Electron capture from hydrogen (n = 2) into P¹⁴⁺ (n = 18)

An electron in ℝ³ has H = −½Δ − 15/r_A − 1/r_B in atomic units, with A and B fixed R apart. In ξ = (r_A+r_B)/R and η = (r_B−r_A)/R, the level 19xσ of PH¹⁵⁺ has axial angular momentum m = 0, no node in ξ and 18 nodes in η, and 20yσ has one more in η (the names are those of the united atom). How close do their energies E come for 55 ≤ R ≤ 70?

Bounds are rounded outwards (lower ones down, upper ones up). Percentages and the tables' bounds on the gap come from the printed numbers.

A's n = 18 parabolic state with n₁ = 0, n₂ = 17 has E ≈ −25/72 − 1/R − 153/(5R²) − 1016/R³, and B's n = 2 state with n₂ = 1 has E ≈ −1/8 − 15/R − 45/R² − 90/R³. To order 1/R these uncertified curves meet at 14/(2/9) = 63.0, and with all their terms at 63.0. Their combinations have 17 + 1 = 18 or 19 nodes in η.

With E = −2p²/R², 2r_Ar_B(H−E) is the sum of X = −∂(ξ²−1)∂ + p²(ξ²−1) − 16Rξ on ξ > 1 and Y = −∂(1−η²)∂ + p²(1−η²) − 14Rη on |η| < 1. Both levels use X's lowest eigenvalue α, with Y's 19th or 20th β. Those never coincide, so 19xσ and 20yσ can't cross. As α + β grows with p and vanishes at a level, the level is above a trial energy exactly when α + β > 0 there. On Laguerre and Legendre series, X and Y are diagonal plus a sum of squares. Dropping the squares beyond a cut gives exact floors under α and β, and zeroing the coefficients beyond it gives ceilings.
At R = 61.8 and p = 27, 19xσ has α ≤ −956 and β ≤ 955, so α + β ≤ −1, and 20yσ has α ≥ −956.3 and β ≥ 956.7, so α + β ≥ 0.4. In Y, 729.0(1−η²) − 865.2η crests at η = −0.59 with the value 985.7, 31.2 above 19xσ's β ≈ 954.5, so the electron has to tunnel from B to A.

At 61.8, cuts at N Laguerre and L Legendre terms give:
N | L | 19xσ | 20yσ | apart by at least | time
3 | 33 | [−0.977, −0.357] | [−0.809, −0.333] | overlap | 20 ms
4 | 36 | [−0.743, −0.378] | [−0.639, −0.351] | overlap | 30 ms
4 | 39 | [−0.543, −0.382] | [−0.519, −0.366] | overlap | 30 ms
4 | 42 | [−0.427, −0.382] | [−0.389, −0.376] | overlap | 30 ms
4 | 46 | [−0.38394, −0.38311] | [−0.38169, −0.38100] | 0.00142 | 30 ms
5 | 50 | [−0.38327, −0.38326] | [−0.38113, −0.38111] | 0.00213 | 40 ms

From 55 to 70 the two trade places. The last column has each one's probability (uncertified) of being on B's side of the crest in Y's potential.
R | 19xσ | 20yσ | gap ≤ | on B
55 | [−0.417, −0.416] | [−0.394, −0.393] | 0.024 | 0.90, 0.11
60 | [−0.3907, −0.3906] | [−0.3847, −0.3846] | 0.0061 | 0.89, 0.10
61.2 | [−0.3854, −0.3853] | [−0.3826, −0.3825] | 0.0029 | 0.71, 0.27
61.8 | [−0.383262, −0.383261] | [−0.381120, −0.381119] | 0.00215 | 0.37, 0.62
62.5 | [−0.3818, −0.3817] | [−0.3786, −0.3785] | 0.0033 | 0.08, 0.91
64 | [−0.3797, −0.3796] | [−0.3725, −0.3724] | 0.0073 | 0.01, 0.98
70 | [−0.374, −0.373] | [−0.350, −0.349] | 0.025 | <0.01, 0.99

A table says nothing between its rows, but the product RE falls as R grows, by the virial theorem. So on a stretch [x, y] the gap is at least (y × 20yσ's floor at y − x × 19xσ's ceiling at x)/y. For instance,
on [66.1, 70], (66.1×0.377 − 70×0.35)/70 ≥ 0.00599;
on [64.1, 66.1], (64.1×0.379 − 66.1×0.365)/66.1 ≥ 0.00253;
on [63.1, 64.1], (63.1×0.3808 − 64.1×0.3721)/64.1 ≥ 0.00275;
on [61.95, 62.18], (61.95×0.3828 − 62.18×0.3799)/62.18 ≥ 0.00148;
on [61.76, 61.95], (61.76×0.38337 − 61.95×0.38065)/61.95 ≥ 0.00154;
on [61.56, 61.76], (61.56×0.38401 − 61.76×0.38124)/61.76 ≥ 0.00152;
on [58, 60.01], (58×0.4005 − 60.01×0.3847)/60.01 ≥ 0.00238;
on [55, 58], (55×0.416 − 58×0.389)/58 ≥ 0.00548.
13 stretches prove a gap of at least 0.00130, 28 stretches (1.4 s) prove 0.00200, and 49 stretches (2.9 s) prove 0.00210. So the least gap is in [0.00210, 0.00215], which fixes it to 2.4%; its top end is 1.7% of hydrogen's n = 2 binding energy.

The slopes of the two series differ by 14/R² + 28.8/R³ − 2778/R⁴ = 0.00360 at R = 61.8. With that, Landau–Zener theory (no bound) gives even odds of capture in one passage at the radial speed π(0.00215)²/(2 ln 2 × 0.00360) = 0.0029.